Gap of an XYZ ferromagnet at its factorizing field on the square bilayer

Spins ½ sit on the square bilayer (each site has 4 in-plane bonds and 1 interlayer bond). H sums a term h over the bonds: P + (3/2)Q on in-plane bonds and P + Q on interlayer bonds, where P projects on |↑↑⟩ − 2|↓↓⟩ and Q on the singlet. Bound the least nonzero level Δ in the limit of large tori.

All bounds are rounded outwards (lower ones down, upper ones up). The percentage width comes from the printed bounds.

In Pauli matrices, h = 5/8 − (23/40)XX′ − (7/40)YY′ − (1/8)ZZ′ − (3/20)(Z + Z′) on in-plane bonds and h = 1/2 − (9/20)XX′ − (1/20)YY′ − (3/20)(Z + Z′) on interlayer bonds. The two uniform products of |↑⟩ ± (√2/2)|↓⟩ have zero energy, and overlap by 1/3 per site.

Upper bounds. Call one ground state's spin 0 and the orthogonal spin 1. Then h on in-plane bonds gives 01 the energy 23/20 and 11 the energy 1/5, with amplitude −7/20 for 01 ↔ 10 and −√2/5 for 01 ↔ 11; h on interlayer bonds gives 01 the energy 9/10 and 11 the energy 1/5, with amplitude −1/10 for 01 ↔ 10 and −√2/5 for 01 ↔ 11. Waves of a few flips become orthogonal to both ground states on large tori. One flip spread evenly over all sites costs 4 × 4/5 + 1 × 4/5 = 4. The normalized uniform waves of one flip, two on in-plane bonds and two on interlayer bonds have the matrix [[4,−4/5,−2/5], [−4/5,89/10,0], [−2/5,0,47/5]], whose lowest level gives Δ ≤ 3.85. Bloch waves of all configurations within 1, 2 moves of one flip (7, 39 per cell, 0.04 s) give 3.85, 3.83, and 96.0% of the best one's weight is on single flips. Allowing up to 4 moves gains nothing in the first 3 digits.

Lower bounds come from H² ≥ γH. In H², products of disjoint bonds are ≥ 0, and adjacent ones obey {h,h′} ≥ −c(h + h′), with c set by the worse parity sector of three spins:
in-plane then in-plane, on ↓↑↑, ↑↓↑, ↑↑↓, ↓↓↓: h + h′ = [[19,−15,0,−8], [−15,30,−15,0], [0,−15,19,−8], [−8,0,−8,32]]/20, {h,h′} = [[120,−285,289,−248], [−285,450,−285,240], [289,−285,120,−248], [−248,240,−248,512]]/400, c = 169/380
in-plane then interlayer, on ↓↑↑, ↑↓↑, ↑↑↓, ↓↓↓: h + h′ = [[19,−15,0,−8], [−15,25,−10,0], [0,−10,14,−8], [−8,0,−8,32]]/20, {h,h′} = [[60,−105,107,−124], [−105,150,−95,100], [107,−95,40,−104], [−124,100,−104,256]]/200, c = 0.3559 ≤ 0.356
Also h ≤ h² ≤ (3/2)h on in-plane bonds and h² = h on interlayer bonds. So the weakest bonds, the in-plane ones, are left with γ = 1 − 6 × 169/380 − 2 × 0.356 ≈ −2.4, which proves nothing.

Knabe's argument squares the star of bonds at each site, which counts each adjacent pair once and each h² twice. The star of 5 has gap ≥ 0.852. Then the weakest bonds, the in-plane ones, are left with γ = 0.852 + 0.852 − 3/2, and Δ ≥ 0.204.
The squares of bonds have gap ≥ 1.212 (a root of 50x³ − 475x² + 1314x − 984) or ≥ 1.182 (a root of 50x⁴ − 550x³ + 2114x² − 3339x + 1804). Square each instead, correct the count of h², and pay c for the adjacent pairs left over. Then the weakest bonds, the in-plane ones, are left with γ = 2 × 1.212 + 1 × 1.182 − 3 − 2 × 169/380 ≈ −0.28, which proves nothing.

A semidefinite program instead splits H² − γH, sharing out its nearby products and each P and Q among clusters so that every cluster's operator is ≥ 0:
clusters added | shapes so far | unknown weights | Δ ≥ | seconds
three connected sites | 3 | 8 | fails (≈ −1.9) | 0.02
a site with its neighbours and all their mutual bonds | 4 | 15 | 0.667 | 0.06
loops of 4 sites | 6 | 26 | 1.51 | 0.07
all connected sets of 4 | 16 | 95 | 1.51 | 0.1
all connected sets of 5 | 51 | 533 | 2.12 | 0.8
two loops with a common bond, up to 7 sites | 55 | 598 | 3.01 | 1
Without the products of disjoint bonds, the last row would give 0.667.

So 3.01 ≤ Δ ≤ 3.83, a width of 21% of the upper bound.